Thermal magnetization of the spin-½ transverse-field Ising ferromagnet on the triangular tube at T = 4

The infinite triangular tube has sites A, B and C in each cell (x). With a bare letter meaning cell 0, the bonds of type 1 are the translates of A–A(1), B–B(1) and C–C(1); those of type 2 are the translates of A–B, A–C and B–C. Each site has Pauli matrices X, Y, Z, and H is the sum of −XᵢXⱼ over bonds of type 1, −(1/2) XᵢXⱼ over bonds of type 2 and −2 Zᵢ over sites. Bound ⟨Z₁⟩, where spin 1 is on A, in any equilibrium state at temperature T = 4 that has all of H's symmetries.

Bounds are rounded outwards (lower ones down, upper ones up), unless marked "about". Gaps come from the printed numbers.

In equilibrium no local operator a can lower the free energy, which gives the energy–entropy balance ⟨a†[H,a]⟩/T ≥ ⟨a†a⟩ ln(⟨a†a⟩/⟨aa†⟩). The right side is convex, and so at least its tangent (1 + t)⟨a†a⟩ − c⟨aa†⟩ whenever c ≥ eᵗ.

Number the nearby sites 2 = A(1), 3 = A(−1), 4 = B, 5 = C, 6 = A(2), 7 = B(1), 8 = C(1). Then [H, X₁] = −4iY₁ and [H, Z₁] = 2iY₁X₂ + 2iY₁X₃ + iY₁X₄ + iY₁X₅, and so on. Symmetry, with complex conjugation, reduces the averages needed below to m₁ = ⟨Z₁⟩, m₂ = ⟨X₁X₂⟩ and m₃ = ⟨X₁X₄⟩. Each inequality is scaled to whole numbers.

For a lower bound:
a = X₂ + iY₂ has ⟨a†a⟩ = 2 − 2m₁, ⟨aa†⟩ = 2 + 2m₁ and ⟨a†[H,a]⟩ = −8 + 8m₁ + 4m₂ + 2m₃, and with t = −1/8, c = 23/26 gives −103 + 287m₁ + 52m₂ + 26m₃ ≥ 0.
As no m exceeds 1 in size, m₁ ≥ 25/287, about 0.087.

For an upper bound:
a = X₂ − iY₂ has ⟨a†a⟩ = 2 + 2m₁, ⟨aa†⟩ = 2 − 2m₁ and ⟨a†[H,a]⟩ = 8 + 8m₁ + 4m₂ + 2m₃, and with t = 3/2, c = 9/2 gives 12 − 24m₁ + 2m₂ + m₃ ≥ 0.
As no m exceeds 1 in size, m₁ ≤ 5/8.

Imposing this for every a on k connected sites, at 12 equally spaced t up to ±1.375, with stationarity and positive density matrices on k + 1 sites, is a semidefinite program. Gaps are relative to a 14-site cluster's uncertified 0.44.
k | shapes of k sites | unknown averages | m₁ ≥ | m₁ ≤ | gap | time
1 | 1 | 7 | 0.223 | 0.586 | 83% | 0.09 s
2 | 2 | 28 | 0.351 | 0.491 | 32% | 0.3 s
3 | 3 | 173 | 0.379 | 0.479 | 23% | 4 s

At k = 3, the range is [−0.949, 0.946] without the balance inequalities, [0.379, 0.869] with only the negative t, [0.286, 0.479] with only the positive t, and [0.377, 0.480] with four t up to ±1.125. Leaving out stationarity gives [0.366, 0.487]. At other temperatures, with the t spaced to suit, it is [0.120, 0.127] at T = 16, [0.226, 0.254] at T = 8, [0.517, 0.753] at T = 2 and [0.603, 0.919] at T = 1.